Lowest level of a quantum-well structure with 100 meV barriers

In this cross-section the outer rectangles reach to infinity. The inner columns are 8, 5 and 4 nm wide, and the inner rows, from the top, 3, 8 and 5 nm high.

  1    2    3    4    5
 [6]  [7]  [8]  [9]  10
 11   12  [13] [14]  15
 16  [17] [18] [19]  20
 21   22   23  [24]  25

Brackets mark the well material, with V = 0 and effective mass m = 0.06. Elsewhere V = 100 meV and m = 0.067. Bound the lowest level E of −∇·c∇ + V in the plane, where c = (38.1/m) meV·nm², and its binding energy below the continuum of the quantum wells. Where is the coarse lower bound's slack?

Bounds, including those on the binding energy, are rounded outwards (lower ones down, upper ones up). Gaps and binding energies come from the printed bounds.

In meV and nm, c = 635.0 in the well and 568.7 outside. Motion along any one column or row costs at least that line's one-dimensional lowest level ε.

line | well widths | ε ≥
column 1, 6, 11, 16, 21 | 3 nm | 73.9
column 2, 7, 12, 17, 22 | 3 nm and 5 nm | 52.9
column 3, 8, 13, 18, 23 | 16 nm | 13.6
column 4, 9, 14, 19, 24 | unbounded | 0
column 5, 10, 15, 20, 25 | no well | 100
row 1, 2, 3, 4, 5 | no well | 100
row 6, 7, 8, 9, 10 | unbounded | 0
row 11, 12, 13, 14, 15 | 9 nm | 29.5
row 16, 17, 18, 19, 20 | 17 nm | 12.4
row 21, 22, 23, 24, 25 | 4 nm | 62.8

The outermost lines put the continuum's edge between 62.8348 and 62.8349. With ε as the potential along the other axis, and the smaller c throughout, the adiabatic bound is E ≥ 31.4 by columns and 32.4 by rows. Hard walls around a 9×16 nm rectangle give E ≤ 635.0×337π²/20736 ≤ 101.9, too high to show binding.

Hersch's method gives each shared border its own number p, and adds p∫ψ² over that border to the energy on one side and −p∫ψ² on the other, which changes nothing in total. Each rectangle then separates into intervals with these Robin coefficients at their ends (c∂ψ/∂n + pψ = 0), and E is at least the lowest rectangle's level. The table gives each interval's two coefficients and its ground state, with rounded constants and coordinates measured within the rectangle, and adds up the exact levels, each rounded down.

rectangle | x ends: ground state | y ends: ground state | level ≥
1 | (open, −126): exp(0.222x) | (−140.5, open): exp(−0.247y) | 100 − 28.0 − 34.8 = 37.2
2 | (126, −65.7): sinh(0.0985x + 0.48) | (−180.2, open): exp(−0.317y) | 100 − 5.6 − 57.2 = 37.2
3 | (65.7, 21.5): cos(0.166x − 0.61) | (−211.1, open): exp(−0.371y) | 100 + 15.7 − 78.4 = 37.3
4 | (−21.5, 127.4): cos(0.174x + 0.21) | (−213.1, open): exp(−0.375y) | 100 + 17.2 − 79.9 = 37.3
5 | (−127.4, open): exp(−0.224x) | (−139.2, open): exp(−0.245y) | 100 − 28.6 − 34.1 = 37.3
6 | (open, −146.1): exp(0.230x) | (94.4, 140.5): cos(0.334y − 0.42) | −33.7 + 70.9 = 37.2
7 | (146.1, −112.6): sinh(0.174x + 0.99) | (26, 180.2): cos(0.299y − 0.14) | −19.4 + 56.6 = 37.2
8 | (112.6, 21.6): cos(0.187x − 0.76) | (−78.3, 211.1): sin(0.154(3−y) + 0.43) | 22.3 + 15.0 = 37.3
9 | (−21.6, 194.2): cos(0.204x + 0.17) | (−86.7, 213.1): sin(0.131(3−y) + 0.37) | 26.4 + 10.8 = 37.2
10 | (−194.2, open): exp(−0.342x) | (−73.1, 139.2): sin(0.0807(3−y) + 0.32) | 100 − 66.4 + 3.7 = 37.3
11 | (open, −132.5): exp(0.233x) | (−103.4, −94.4): cosh(0.236(8−y) − 0.87) | 100 − 30.9 − 31.8 = 37.3
12 | (132.5, −160.3): cosh(0.282x + 1.2) | (−80.2, −26): cosh(0.174(8−y) − 0.27) | 100 − 45.4 − 17.3 = 37.3
13 | (160.3, 25.6): cos(0.212x − 0.87) | (10.1, 78.3): cos(0.118y − 0.13) | 28.5 + 8.8 = 37.3
14 | (−25.6, 202.6): sin(0.202(4−x) + 0.57) | (23.9, 86.7): cos(0.134y − 0.27) | 25.9 + 11.3 = 37.2
15 | (−202.6, open): exp(−0.356x) | (19.3, 73.1): cos(0.130y − 0.26) | 100 − 72.2 + 9.5 = 37.3
16 | (open, −236.7): exp(0.416x) | (104.1, 103.4): cos(0.251y − 0.63) | 100 − 98.6 + 35.8 = 37.2
17 | (236.7, −79): sinh(0.0968x + 0.27) | (190.8, 80.2): cos(0.261y − 0.86) | −6.0 + 43.3 = 37.3
18 | (79, 19.4): cos(0.165x − 0.64) | (166.3, −10.1): cos(0.177y − 0.98) | 17.3 + 19.9 = 37.2
19 | (−19.4, 198.2): cos(0.209x + 0.15) | (101, −23.9): cos(0.123y − 0.91) | 27.7 + 9.6 = 37.3
20 | (−198.2, open): exp(−0.349x) | (67.9, −19.3): cos(0.107y − 0.84) | 100 − 69.1 + 6.4 = 37.3
21 | (open, −157.4): exp(0.277x) | (open, −104.1): exp(0.183y) | 100 − 43.6 − 19.1 = 37.3
22 | (157.4, −43.6): sin(0.0496x + 0.18) | (open, −190.8): exp(0.336y) | 100 + 1.4 − 64.1 = 37.3
23 | (43.6, −77.3): cosh(0.157x + 0.53) | (open, −166.3): exp(0.292y) | 100 − 14.0 − 48.7 = 37.3
24 | (77.3, 176.1): cos(0.290x − 0.40) | (open, −101): exp(0.159y) | 53.4 − 16.1 = 37.3
25 | (−176.1, open): exp(−0.310x) | (open, −67.9): exp(0.119y) | 100 − 54.6 − 8.2 = 37.2

Hence E ≥ 37.2, set by rectangles 1, 2, 6, 7, 9, 14, 16, 18 and 25. Subdividing tightens this. Each row below uses the optimal p on its grid for the lower bound, and Rayleigh–Ritz with piecewise biquadratic functions for the upper one. Those end in exponential tails.

parts per inner side | per open side | numbers p | lower | upper | gap/binding | time
1 | 1 | 40 | 37.35 | 38.18 | 3.3% | 9 ms
2 | 2 | 180 | 37.54 | 37.78 | 0.95% | 20 ms
4 | 4 | 760 | 37.640 | 37.685 | 0.18% | 80 ms
8 | 8 | 3120 | 37.667 | 37.679 | 0.048% | 0.3 s
16 | 17 | 13284 | 37.6749 | 37.6776 | 0.011% | 2.1 s

It binds by 25.1572 to 25.1600 meV (the table divides by the first), where the adiabatic bound allows 30.5 and the certificate 25.7.

With undivided rectangles, the best p makes all 25 levels equal, and their Lagrange multipliers act as probabilities. On the best trial state the 25 inequalities have a total slack of 37.6776 − 37.35 ≈ 0.33. The shares, uncertified, are:

rectangle | multiplier | trial probability | slack
13 | 27.3% | 27.3% | 8.4%
14 | 17.7% | 17.9% | 0.6%
18 | 14.4% | 14.3% | 8.4%
19 | 8.7% | 9.0% | 3.1%
17 | 6.3% | 5.7% | 12.2%
12 | 4.9% | 5.1% | 26.1%
8 | 3.7% | 3.8% | 1.9%
15 | 2.7% | 2.8% | 0.1%
24 | 3.1% | 2.7% | 11.0%
9 | 2.3% | 2.4% | 0.1%
23 | 2.2% | 2.3% | 14.8%
20 | 1.4% | 1.5% | 0.1%
7 | 1.2% | 1.2% | 4.4%
22 | 1.0% | 0.9% | 2.4%
3 | 0.7% | 0.8% | 0.2%
25 | 0.7% | 0.6% | 1.8%
2 | 0.4% | 0.4% | 0.8%
5 | 0.1% | 0.1% | 1.3%
11 | 0.1% | 0.1% | 0.8%
the other six together | 1.1% | 1.1% | 1.5%